Raising a lower bound one Pauli string at a time: 6 electrons in 6 orbitals of propiolic acid with its C2–C3 bond stretched to 3.65 Å

Propiolic acid (C₃H₂O₂, SMILES C#CC(=O)O, with its heavy atoms numbered from the left), with its C2–C3 bond stretched from 1.44 to 3.65 Å. Bond lengths in Å: C1–C2, C3–O4 1.20. We keep 6 electrons in 6 localized RHF/6-31G orbitals, and freeze the other 30. Filled in the mean field: 1 = π(C3–O4), 2 = σ(C2–C3), 3 = π(C1–C2). Empty: 4 = σ*(C2–C3–O4), 5 = π*(C3–O4), 6 = π*(C1–C2).

We keep only the states in which each of the orbital pairs (1, 5), (2, 4) and (3, 6) holds one up and one down electron. Each electron is then a qubit, which is 0 in the first orbital of its pair and 1 in the second. Qubits 1, 2 and 3 are the pairs' up electrons, and 4, 5 and 6 their down electrons. Leaving out states can only raise the energy, so a lower bound for these qubits is not one for the whole active space. In Pauli strings, with rounded coefficients in millihartree and without its constant or any very small terms, H is defined as the average of this sum and its image under the exchange of qubits 1 ↔ 4, 2 ↔ 5 and 3 ↔ 6:
108 X1 − 485 Z1 − 137 X2 − 142 Z2 + 38 X3 − 377 Z3 − 34 X1X2 + 21 X1Z2 + 20 Z1X2 − 11 Z1Z2 − 4 X1X3 + 3 Z1X3 + 137 X1X4 − 149 X1Z4 + 47 Z1Z4 − 50 X1X5 + 21 X1Z5 + 34 Z1X5 − 9 Z1Z5 − 4 X1X6 + 3 Z1X6 − 68 X2X3 − 9 X2Z3 + 2 Y2Y3 − 21 Z2X3 − 2 Z2Z3 + 169 X2X5 + 109 X2Z5 + 25 Z2Z5 − 98 X2X6 − 18 X2Z6 − 35 Z2X6 − 6 Z2Z6 + 140 X3X6 + 12 X3Z6 + 6 Z3Z6

E₀ is the lowest eigenvalue of this H. Its energy is linear in the moments, the expectation values of Pauli strings. As H is real, we can take the state to be real, so that strings with an odd number of Y's have moment zero. We also average the state over the exchange, so that a string and its image have the same moment. Minimizing ⟨H⟩ over all values of the moments that meet a chosen set of necessary conditions is a semidefinite program, and gives a lower bound (the moment or sum-of-squares hierarchy, or bootstrap).

The conditions that we impose are:
- Box bounds: every moment is within ±1.
- The square O†O has ⟨O†O⟩ ≥ 0 for every real combination O of the operators in a chosen basis, so that their moment matrix ⟨A†B⟩ is positive semidefinite. The basis can hold 1 and any string on one or two qubits, times i if it has an odd number of Y's. Products follow from X² = Y² = Z² = 1, XY = iZ, YZ = iX and ZX = iY. A moment enters the program when it first appears in H or in a condition, so a larger basis can bring new unknowns. So we test a candidate on the known part of its matrix, leaving out the operators whose products with it are new moments.

This H is small enough to diagonalize, so we do that first. To make a trial state, we take the main kets of the exact lowest state, and optimize and round their amplitudes. This trial state, which we don't normalize, gives an upper bound. Its kets give the qubits in order, with Z = 1 on 0 and Z = −1 on 1.
ψ = 100|000000⟩ − 48|010010⟩ − 17|001001⟩ − 14|010000⟩ − 14|100100⟩ − 14|000010⟩ + 9|011011⟩ + 8|110110⟩ + 6|001010⟩ + 6|010001⟩ − 4|110010⟩ − 4|010110⟩ + 3|100000⟩ − 3|001000⟩ + 3|000100⟩ − 3|000001⟩ + 3|011001⟩ + 3|001011⟩ − 2|110000⟩ + 2|010100⟩ + 2|110100⟩ + 2|100010⟩ + 2|011010⟩ − 2|000110⟩ + 2|100110⟩ + 2|101101⟩ + 2|010011⟩ − |111111⟩
Its energy is U ≈ −1084.799, and its correlation energy, counted from its first ket, is 131. By the gap we mean U minus the lower bound, and by a gain or loss a rise or fall of the lower bound. We also use E₀ to judge our progress and decide when to stop.

We start with these operators in the basis:
Basis: 1, X1, iY1, Z1, X2, iY2, Z2, X3, iY3, Z3, X4, iY4, Z4, X5, iY5, Z5, X6, iY6, Z6
The bound is then −1118.8.

At each step we look for single operators or small groups that would rule out the current minimizer, and shortlist them, mainly by cheap estimates that use ψ. We try each candidate by solving again, and keep the one that raises the bound most per operator. Those that we show or work through are picked afterwards: the winner, and a sample that favours large gains and violations. Choices are made before rounding, and ties or very near ties are broken arbitrarily. Gains, losses and computed bounds follow from the rounded gaps, so a very small gain or loss shows as zero. Moments, matrix entries, weights and other diagnostics are each rounded from unrounded values, so they can disagree in the last digits, or show as zero when small. Numbers are computed in floating point unless they are called proved. Proved bounds are rounded outwards, and the windows between them come from the printed numbers, as do percentages. By the minimizer we mean the optimal moments, taken near their analytic centre if they aren't unique.

The dual solution is a certificate: it writes ⟨H⟩ as the bound plus nonnegative terms, such as weighted squares. A term's slack is its value in ψ, so the slacks add up to the gap and show where the bound, or ψ, falls short. In a tight certificate, an operator's square can therefore have a large weight only if the operator nearly annihilates ψ. A certificate's split into squares isn't unique, so squares that we quote in different places can come from different splits. If a square averages to −v at the minimizer, forcing it up to zero should raise the bound by about kv²/2, where k is its stiffness. A new operator often gains more than that, since it allows other squares too. One extra solve gives the stiffness of every square: 1/k = gᵀ(∇²Φ)⁻¹g, where g is the gradient of that average with respect to the independent moments, and Φ = −μ Σ log det is the interior-point solver's barrier, summed over the blocks and scalar inequalities, at the central path's point with μ = gap/200.

Step 1. The gap is 34.0. We try 29 candidates, and show 11.
(a) The minimizer has ⟨Z2Z5⟩ = −0.48 (0.93 in ψ), ⟨X2X5⟩ = −0.85 and ⟨Y2Y5⟩ = 0.79. For O = iX2Y5 + 0.9 Z2 + 0.9 Z5,
⟨O†O⟩ = 2.62 − 1.8⟨Y2Y5⟩ + 1.8⟨X2X5⟩ + 1.62⟨Z2Z5⟩ = 2.62 − 1.42 − 1.53 − 0.78 = −1.11, against 1.4 in ψ.
Adding iX2Y5 would bring in 4 new moments, and give the enlarged matrix the lowest eigenvalue −0.71, whose eigenvector's square has stiffness 140, which suggests a gain of 35, except that a gain can't exceed the gap. It gains 10.7.
(b) The minimizer has ⟨Z2⟩ = 0.51. For O = Z2 + Z5 − X2X5 − 1.5,
⟨O†O⟩ = 5.25 + 2⟨Z2Z5⟩ − 6⟨Z2⟩ + 3⟨X2X5⟩ = 5.25 − 0.96 − 3.06 − 2.55 = −1.32, against 1.4 in ψ.
Adding X2X5 would bring in 4 new moments, and give eigenvalue −0.26 and stiffness 1300, so we expect 44, except that a gain can't exceed the gap. It gains 18.2.
Gains from other candidates: Z1Z3 → 0.3; iX1Y4 → 9.8; X1Z4 → 8.2; Z1Z4 → 3.4; iY2X5 → 10.7; Z2X5 → 16.5; iZ2Y5 → 8.3; Y3Y6 → 2.0; Z3X6 → 2.2.
We keep X2X5. The new certificate has X2X5 in the square of X2X5 − 0.42 Z2 − 0.42 Z5 + 1.14 + …, with weight 66, and its cross terms with X2X5 supply 150 of the coefficient 169 of ⟨X2X5⟩ in ⟨H⟩.

Step 2. The gap is 15.80. We try 29 candidates, and show 10.
(a) The minimizer has ⟨Z1Z4⟩ = 0.67 (0.99 in ψ), ⟨Z1⟩ = 0.91, ⟨X1X4⟩ = −0.39 and ⟨Y1Y4⟩ = 0.40. For O = Z1 + Z4 + 0.7 iX1Y4 − 1.6,
⟨O†O⟩ = 5.05 + 2⟨Z1Z4⟩ − 1.4⟨Y1Y4⟩ − 6.4⟨Z1⟩ + 1.4⟨X1X4⟩ = 5.05 + 1.34 − 0.56 − 5.82 − 0.55 = −0.54, against 0.14 in ψ.
Adding iX1Y4 would bring in 4 new moments, and give eigenvalue −0.18 and stiffness 470, so we expect 7.6. It gains 9.54.
(b) The minimizer has ⟨Z1Z6⟩ = 0.980 (0.89 in ψ) and ⟨X3X6⟩ = −0.37. For O = Z6 − 0.9 Z1 + 0.4 iX3Y6,
⟨O†O⟩ = 1.97 − 1.8⟨Z1Z6⟩ + 0.8⟨X3X6⟩ = 1.970 − 1.764 − 0.296 = −0.090, against 0.10 in ψ.
Adding iX3Y6 would bring in 4 new moments, and give eigenvalue −0.16 and stiffness 320, so we expect 4.1. It gains 2.09.
Gains from other candidates: Z1Z3 → 0.30; X1X4 → 5.19; X1Z4 and iY1Z4 → 6.39; iY1X4 → 9.54; Y1Y4 → 4.85; X2Z5 → 0.09; X3X6 → 1.77; iZ3Y6 → 2.31.
We keep iX1Y4.

Step 3. The gap is 6.26. We try 29 candidates, and show 9.
Terms with most slack, taking at most one from each block: the square of X1 + 0.94 iY1 − 0.42 Z1 − 0.39 Z4 + … with weight 32 has 2.0.
The minimizer has ⟨Z3Z6⟩ = 0.67 (0.99 in ψ), ⟨Z3⟩ = 0.91, ⟨X3X6⟩ = −0.37 and ⟨Y3Y6⟩ = 0.36. For O = iY3 + 0.6 X3 − 0.6 iY3Z6 + 0.4 X6,
⟨O†O⟩ = 1.88 − 2.4⟨Z3⟩ + 0.72⟨Z3Z6⟩ + 0.48⟨X3X6⟩ − 0.48⟨Y3Y6⟩ = 1.880 − 2.184 + 0.482 − 0.178 − 0.173 = −0.173, against 0.027 in ψ.
Adding iY3Z6 would bring in 5 new moments, and give eigenvalue −0.10 and stiffness 1200, so we expect 6.0. It gains 2.30.
Gains from other candidates: Z1Z4 → 0.23; X3X6 → 1.76; iX3Y6 → 2.05; iY3X6 → 2.05; Y3Y6 → 1.58; Z3X6 → 1.88; iZ3Y6 → 2.30; Z3Z6 → 1.03.
We keep iY3Z6.

Step 4. The gap is 3.96. We try 29 candidates, and show 7.
add | lowest eigenvector of the enlarged matrix | eigenvalue −v | eigenvector's square in ψ | k | kv²/2 | gain
Z1Z4 | 0.5 Z1 + 0.5 Z4 − 0.5 Z1Z4 − 0.5 + … | −0.014 | 0.0014 | 3000 | 0.29 | 0.18
iX2Y5 | 0.7 iX2Y5 + 0.4 Z5 + 0.4 Z2 − 0.3 Z6 + … | −0.12 | 0.049 | 8.4 | 0.06 | 0.73
X2Z5, Z2X5, X2Z6 | 0.5 X2Z5 − 0.4 iY2 + 0.4 iY5 − 0.4 Z2X5 + … | −0.18 | 0.020 | 10 | 0.16 | 0.64
iY2X5 | 0.7 iY2X5 + 0.4 Z2 + 0.4 Z5 − 0.3 Z3 + … | −0.12 | 0.049 | 8.4 | 0.06 | 0.73
iY2Z5 | 0.7 X5 − 0.4 iY2Z5 + 0.3 X2 + 0.3 iY2 + … | −0.046 | 0.0077 | 140 | 0.15 | 0.86
Z2X5 | 0.6 iY2 − 0.4 X5 + 0.4 Z2X5 − 0.4 iY5 + … | −0.040 | 0.0087 | 110 | 0.09 | 0.22
iZ2Y5 | 0.7 X2 − 0.4 iZ2Y5 + 0.3 X5 + 0.3 iY5 + … | −0.046 | 0.0077 | 140 | 0.15 | 0.86
We keep iY2Z5. The new certificate has iY2Z5 in the square of X5 + 0.5 iY5 + 0.49 X2 − 0.43 iY2Z5 + …, with weight 30.

Step 5. The gap is 3.10. We try 29 candidates, and show 8.
Terms with most slack: the square of X1 + 0.93 iY1 − 0.52 X6 + 0.57 + … with weight 122 has 1.2.
add | eigenvector | −v | in ψ | k | kv²/2 | gain
Z1Z4 | 0.5 Z1 − 0.5 Z1Z4 + 0.5 Z4 − 0.5 + … | −0.013 | 0.0017 | 2900 | 0.25 | 0.13
iX1Y5 | 0.6 X5 + 0.4 Z1 + 0.4 iY5 − 0.07 iX1Y5 + … | −0.0044 | 0.0066 | 4900 | 0.05 | 0.13
iZ2Y4 | 0.6 Z4 + 0.4 X2 + 0.1 iZ2Y4 − 0.4 + … | −0.0060 | 0.010 | 5100 | 0.09 | 0.14
iX2Y5 | 0.6 iX2Y5 + 0.4 Z5 − 0.3 Z6 + 0.3 Z2 + … | −0.10 | 0.057 | 15 | 0.08 | 0.23
iY2X5 | 0.6 iY2X5 + 0.5 Z2 − 0.3 Z3 − 0.3 Z6 + … | −0.10 | 0.057 | 15 | 0.08 | 0.24
iZ2Y5 | 0.6 iY2Z5 + 0.6 iZ2Y5 − 0.2 iY2 − 0.2 iY5 + … | −0.015 | 0.025 | 280 | 0.03 | 0.07
iZ2Y6 | 0.6 X6 + 0.5 iY6 + 0.3 X2 + 0.2 iZ2Y6 + … | −0.017 | 0.014 | 430 | 0.06 | 0.35
X3Z5 | 0.7 iY3 + 0.5 X3 + 0.3 iY2 + 0.2 X3Z5 + … | −0.019 | 0.017 | 250 | 0.05 | 0.06
We keep iZ2Y6.

Step 6. The gap is 2.749. We try 30 candidates, and show 6.
add | eigenvector | −v | in ψ | k | kv²/2 | gain
Z1X4 | 0.6 X4 + 0.3 iY4 − 0.3 Z1X4 + 0.4 + … | −0.0042 | 0.0015 | 15000 | 0.13 | 0.123
iZ1Y4 | 0.7 iY4 + 0.5 X4 + 0.4 X1 − 0.3 iZ1Y4 + … | −0.0041 | 0.0056 | 20000 | 0.17 | 0.151
iZ2Y3 | 0.7 X2 + 0.4 X5 + 0.3 X3 + 0.06 iZ2Y3 + … | −0.0010 | 0.0034 | 17000 | 0.009 | 0.054
iY2X5 | 0.6 iY2X5 + 0.4 Z2 + 0.4 X2X5 + 0.3 X6 + … | −0.019 | 0.016 | 520 | 0.094 | 0.203
iY4Z5 | 0.6 Z4 + 0.3 iY2Z5 + 0.1 iY4Z5 − 0.5 + … | −0.0070 | 0.0065 | 5200 | 0.13 | 0.120
iZ5Y6 | 0.5 X5 + 0.4 iY6 + 0.4 X6 + 0.1 iZ5Y6 + … | −0.00090 | 0.0047 | 15000 | 0.006 | 0.023
We keep iY2X5. The new certificate has iY2X5 in the square of X2 + 0.82 X5 − 0.81 iY2X5 − 0.54 Z2 + …, with weight 24, and its cross terms with iY2X5 supply 39 of the coefficient 109 of ⟨X2Z5⟩ in ⟨H⟩.

Step 7. The gap is 2.546. We try 29 candidates, and show 8.
add | eigenvector | −v | in ψ | k | kv²/2 | gain
Y1Y2 | 0.5 X5 + 0.4 X2 + 0.3 X4 − 0.07 Y1Y2 + … | −0.0037 | 0.0051 | 12000 | 0.082 | 0.229
Z1Z3 | 0.5 Z1 − 0.5 Z1Z3 + 0.5 Z3 − 0.5 + … | −0.020 | 0.0015 | 120 | 0.024 | 0.009
Y1Y5 | 0.6 X5 + 0.5 X2 + 0.3 iY2 − 0.07 Y1Y5 + … | −0.0048 | 0.0040 | 12000 | 0.14 | 0.398
iX2Y4, iY4X5 | 0.5 X5 + 0.4 X2 + 0.3 Z2 − 0.5 + … | −0.0057 | 0.0045 | 17000 | 0.28 | 0.466
X2Z5 | 0.5 iY5 + 0.5 X2Z5 + 0.4 iY3Z6 − 0.4 iY3 + … | −0.010 | 0.0052 | 770 | 0.039 | 0.077
Y4Y5 | 0.5 X5 + 0.5 X2 + 0.3 iY1 − 0.07 Y4Y5 + … | −0.0052 | 0.0040 | 11000 | 0.15 | 0.402
Z4Z6 | 0.5 Z4 − 0.5 Z4Z6 + 0.5 Z6 − 0.5 + … | −0.020 | 0.0015 | 120 | 0.024 | 0.009
Y5Y6 | 0.5 X2X5 + 0.5 iY2X5 + 0.07 Y5Y6 + 0.4 + … | −0.0030 | 0.0036 | 21000 | 0.095 | 0.107
We keep Y4Y5.

Step 8. The gap is 2.144. We try 29 candidates, and show 12.
The minimizer has ⟨Y1Y2Z3⟩ = 0.22 (0.00 in ψ; coefficient 0 in ⟨H⟩), ⟨Z1⟩ = 0.95, ⟨Z3⟩ = 0.93 and ⟨Y1Y2⟩ = 0.00. For O = iY1 + 0.9 X1 − 0.9 iY2Z3 + 0.8 iY2,
⟨O†O⟩ = 3.26 − 1.8⟨Z1⟩ − 1.8⟨Y1Y2Z3⟩ + 1.6⟨Y1Y2⟩ − 1.44⟨Z3⟩ = 3.260 − 1.710 − 0.396 + 0.000 − 1.339 = −0.185, against 0.20 in ψ.
Adding iY2Z3 would bring in 4 new moments, and give eigenvalue −0.092 and stiffness 17, so we expect 0.072. It gains 0.178.
Gains from other candidates: iY1Z2 → 0.063; iY1Z3 → 0.068; Z1X3 and iZ1Y3 → 0.022; X1X5 → 0.074; iX1Y5 → 0.076; iY1X5 → 0.173; Y1Y5 → 0.154; iZ3Y5 → 0.052; Y3Y6 → 0.041; iX4Y5 → 0.054; iY5Z6 → 0.143.
We keep iY2Z3.

Step 9. The gap is 1.966. We try 30 candidates, and show 6.
Terms with most slack: the square of X6 + 0.86 iY6 − 0.82 X1 − 0.78 iY1 + … with weight 98 has 0.9.
add | eigenvector | −v | in ψ | k | kv²/2 | gain
iY1Z4 | 0.5 iY1Z4 + 0.4 X2 + 0.4 iY2 − 0.3 iY1 + … | −0.012 | 0.0037 | 250 | 0.018 | 0.032
iX1Y5, iX4Y5 | 0.5 Z1 − 0.5 iX4Y5 + 0.5 Y4Y5 − 0.3 + … | −0.025 | 0.0029 | 140 | 0.044 | 0.085
iY1X5 | 0.7 Z1 − 0.3 Z4 − 0.08 iY1X5 − 0.4 + … | −0.0049 | 0.0031 | 8900 | 0.11 | 0.168
Y1Y5 | 0.5 Z1 + 0.5 X5 − 0.05 Y1Y5 − 0.5 + … | −0.0022 | 0.0034 | 22000 | 0.053 | 0.158
Y2Y6 | 0.4 X2X5 + 0.4 X2 + 0.06 Y2Y6 + 0.5 + … | −0.0031 | 0.0038 | 15000 | 0.072 | 0.067
Y3Y5 | 0.6 X5 + 0.4 X2 + 0.07 Y3Y5 + 0.5 + … | −0.0023 | 0.0033 | 15000 | 0.040 | 0.082
We keep iY1X5.

Step 10. The gap is 1.798. We try 29 candidates, and show 6.
add | eigenvector | −v | in ψ | k | kv²/2 | gain
X1Z2, iY1Z2, iZ2Y4 | 0.5 iY1 + 0.5 iY1Z2 + 0.5 X1 + 0.5 X1Z2 + … | −0.048 | 0.0069 | 3.8 | 0.004 | 0.110
Y1Y4 | 0.5 Y1Y4 − 0.4 iX1Y4 − 0.4 iY2X5 − 0.4 Z2 + … | −0.12 | 0.009 | 0.93 | 0.007 | 0.070
X1X5 | 0.6 iY1X5 + 0.5 X1X5 − 0.4 iY2Z3 + 0.2 iY2 + … | −0.071 | 0.055 | 3.2 | 0.008 | 0.012
Y1Y5 | 0.5 X5 + 0.4 iY3 + 0.3 X2 − 0.07 Y1Y5 + … | −0.0028 | 0.0092 | 500 | 0.002 | 0.093
iX2Y6 | 0.5 iY2X5 + 0.4 Z2 − 0.4 X2 − 0.08 iX2Y6 + … | −0.0032 | 0.0035 | 5100 | 0.026 | 0.119
iY3X6 | 0.3 X2 + 0.3 X5 − 0.2 iY3X6 + 0.7 + … | −0.0052 | 0.0044 | 2200 | 0.030 | 0.045
We keep iX2Y6.

Step 11. The gap is 1.679. We try 29 candidates, and show 8.
add | eigenvector | −v | in ψ | k | kv²/2 | gain
iY1Z2 | 0.6 iY4 + 0.6 X4 − 0.2 iY1Z2 + 0.2 + … | −0.012 | 0.013 | 11 | 0.001 | 0.028
Y1Y4 | 0.5 Y1Y4 − 0.5 iX1Y4 − 0.4 iY2X5 − 0.4 Z2 + … | −0.091 | 0.010 | 0.88 | 0.004 | 0.049
X1X5 | 0.6 iY1X5 + 0.5 X1X5 − 0.4 iY2Z3 + 0.2 iY2 + … | −0.070 | 0.058 | 3.5 | 0.009 | 0.015
Y1Y5 | 0.5 X5 + 0.4 X2 + 0.3 iY3 − 0.07 Y1Y5 + … | −0.0026 | 0.0082 | 820 | 0.003 | 0.090
Y2Y5 | 0.6 iY2X5 + 0.6 Z2 − 0.3 Z6 − 0.2 Y2Y5 + … | −0.0030 | 0.0055 | 2200 | 0.010 | 0.089
Z2X5 | 0.5 iY2 + 0.4 Z2X5 + 0.4 Z2 + 0.4 iY2X5 + … | −0.0025 | 0.0042 | 3400 | 0.011 | 0.024
iY3X6 | 0.4 Z6 − 0.3 X2 + 0.2 iY3X6 − 0.7 + … | −0.0064 | 0.0035 | 2400 | 0.049 | 0.074
Y3Y6 | 0.5 Z6 − 0.4 X2 − 0.4 X5 + 0.2 Y3Y6 + … | −0.012 | 0.0041 | 660 | 0.048 | 0.074
We keep Y1Y5.

With 11 operators added, the bound is −1086.388 and the gap is 1.589. We stop here, because little is left to gain in this way.

Putting every allowed operator into the basis would leave a gap of 1.150.

To see which of the first 10 choices still matter, we take each out of the final basis in turn:
operators | gain when added | loss if removed now
X2X5 | 18.2 | 5.36
iX1Y4 | 9.54 | 8.60
iY3Z6 | 2.30 | 1.76
iY2Z5 | 0.86 | 0.406
iZ2Y6 | 0.35 | 0.263
iY2X5 | 0.203 | 0.942
Y4Y5 | 0.402 | 0.146
iY2Z3 | 0.178 | 0.165
iY1X5 | 0.168 | 0.119
iX2Y6 | 0.119 | 0.116

The sum-of-squares certificate for the conditions that we chose, rounded to rational numbers and verified in exact arithmetic, proves E₀ ≥ −1086.388. These are some of its main squares:
weight | operator | slack
179 | X6 + 0.83 iY6 + 0.39 X3 + 0.27 iY3 + … | 0.62
131 | X1 + 0.94 iY1 − 0.5 Z4 + 0.74 + … | 0.41
66 | X5 + 0.96 X2 + 0.47 iY2 − 0.42 iY2X5 + … | 0.20
22 | X3 + 0.66 iY3 + 0.38 iY3Z6 − 0.23 iY6 + … | 0.12
20 | Z1 − 0.35 X2 − 0.34 Z4 − 0.83 + … | 0.10
4.6 | X2X5 − 0.84 Z6 + 0.69 Z3 + 0.92 + … | 0.09
To see why X6 and iY6 go together, note that X6|000000⟩ = −iY6|000000⟩. So this ket of ψ is annihilated by X6 + iY6. Its square averages to 0.13 in ψ, against 1.0 for X6 alone.
Note that X1|000000⟩ = −iY1|000000⟩. So this ket of ψ is annihilated by X1 + iY1. Its square averages to 0.091 in ψ, against 1.0 for X1 alone.
Note that X3|000000⟩ = −iY3|000000⟩. So this ket of ψ is annihilated by X3 + iY3. Its square averages to 0.13 in ψ, against 1.0 for X3 alone.

With the trial state, we have proved −1086.388 ≤ E₀ ≤ −1084.798, a window of 1.590, or 1.2% of ψ's correlation energy. Our earlier diagonalization gave E₀ ≈ −1085.949, so the lower bound is off by 0.439 and the upper by 1.151.